Degenerate orbitals and ferromagnetism on a graph of seven sites and 13 bonds

N electrons have the one-particle Hamiltonian T for each spin, and a repulsion U > 0 on every site. Find the lowest eigenvalue E₀ and all ground states for
  (a) T = (2c₁†c₂ + c₁†c₃ + 2c₁†c₄ + 2c₂†c₃ + c₂†c₅ + 2c₂†c₆ + c₃†c₅ + 2c₃†c₇ + c₄†c₆ + c₄†c₇ + 2c₅†c₆ + 2c₅†c₇ + c₆†c₇ + h.c.) − 3c₁†c₁ − 3c₃†c₃ − 3c₅†c₅; N = 2
  (b) T = (c₁†c₂ + c₁†c₃ + c₁†c₄ + c₂†c₃ + c₂†c₅ + c₂†c₆ + c₃†c₅ + c₃†c₇ + c₄†c₆ + c₄†c₇ + c₅†c₆ + c₅†c₇ + c₆†c₇ + h.c.); N = 2
  (c) T = (c₁†c₂ + c₁†c₃ − c₁†c₄ + c₂†c₃ + c₂†c₅ + c₂†c₆ + c₃†c₅ − c₃†c₇ + c₄†c₆ + c₄†c₇ + c₅†c₆ − c₅†c₇ + c₆†c₇ + h.c.); N = 2
  (d) T = (c₁†c₂ + c₁†c₃ + c₁†c₄ + c₂†c₃ − c₂†c₅ + c₂†c₆ + c₃†c₅ − c₃†c₇ + c₄†c₆ + c₄†c₇ − c₅†c₆ − c₅†c₇ + c₆†c₇ + h.c.); N = 2

(a) With b = c₁ + 2c₂ + c₃, c₁ + 2c₄, c₂ + c₅ + 2c₆, c₃ + c₅ + 2c₇, c₄ + c₆ + c₇, Σ b†b has T's hoppings and the diagonal (2, 5, 2, 5, 2, 5, 5). So T = Σ b†b − 5Σ c†c, and as the squares and the repulsion are nonnegative, E₀ ≥ −5N = −10. Equality requires that no site is doubly occupied, and that all electrons are in orbitals that every b annihilates. These are spanned by
  φ₁ = (6, −4, 2, −3, −2, 3, 0)
  φ₂ = (2, 0, −2, −1, 0, 0, 1)
Filling each with spin up reaches the bound. Sites 6 and 7 belong to one orbital each, so in a ground state each orbital has just one electron. Where two orbitals overlap, avoiding double occupancy then makes their spins symmetric (Mielke and Tasaki). Some of the overlaps link φ₁ and φ₂ at site 1, so the ground states are one multiplet of spin 1, at E₀ = −10.

(b) With b = c₁ + c₂ + c₃, c₁ + c₄, c₂ + c₅ + c₆, c₃ + c₅ + c₇, c₄ + c₆ + c₇, Σ b†b has T's hoppings and the diagonal (2, 2, 2, 2, 2, 2, 2). So T = Σ b†b − 2Σ c†c, and E₀ ≥ −2N = −4. The null orbitals are
  φ₁ = (1, −1, 0, −1, 0, 1, 0)
  φ₂ = (1, 0, −1, −1, 0, 0, 1)
Sites 6 and 7 belong to one orbital each. Some of the overlaps link φ₁ and φ₂ at site 1, so the ground states are one multiplet of spin 1, at E₀ = −4.

(c) With b = c₁ + c₂ + c₃, c₁ − c₄, c₂ + c₅ + c₆, c₃ + c₅ − c₇, c₄ + c₆ + c₇, Σ b†b has T's hoppings and the diagonal (2, 2, 2, 2, 2, 2, 2). So T = Σ b†b − 2Σ c†c, and E₀ ≥ −2N = −4. The null orbitals are
  φ₁ = (−1, 0, 1, −1, −1, 1, 0)
  φ₂ = (−1, 0, 1, −1, 0, 0, 1)
Sites 6 and 7 belong to one orbital each. Some of the overlaps link φ₁ and φ₂ at site 1, so the ground states are one multiplet of spin 1, at E₀ = −4.

(d) With b = c₁ + c₂ + c₃, c₁ + c₄, c₂ − c₅ + c₆, c₃ + c₅ − c₇, c₄ + c₆ + c₇, Σ b†b has T's hoppings and the diagonal (2, 2, 2, 2, 2, 2, 2). So T = Σ b†b − 2Σ c†c, and E₀ ≥ −2N = −4. The null orbitals are
  φ₁ = (0, 1, −1, 0, 1, 0, 0)
  φ₂ = (1, −1, 0, −1, 0, 1, 0)
Sites 5 and 6 belong to one orbital each. Overlaps link φ₁ and φ₂ at site 2, so the ground states are one multiplet of spin 1, at E₀ = −4.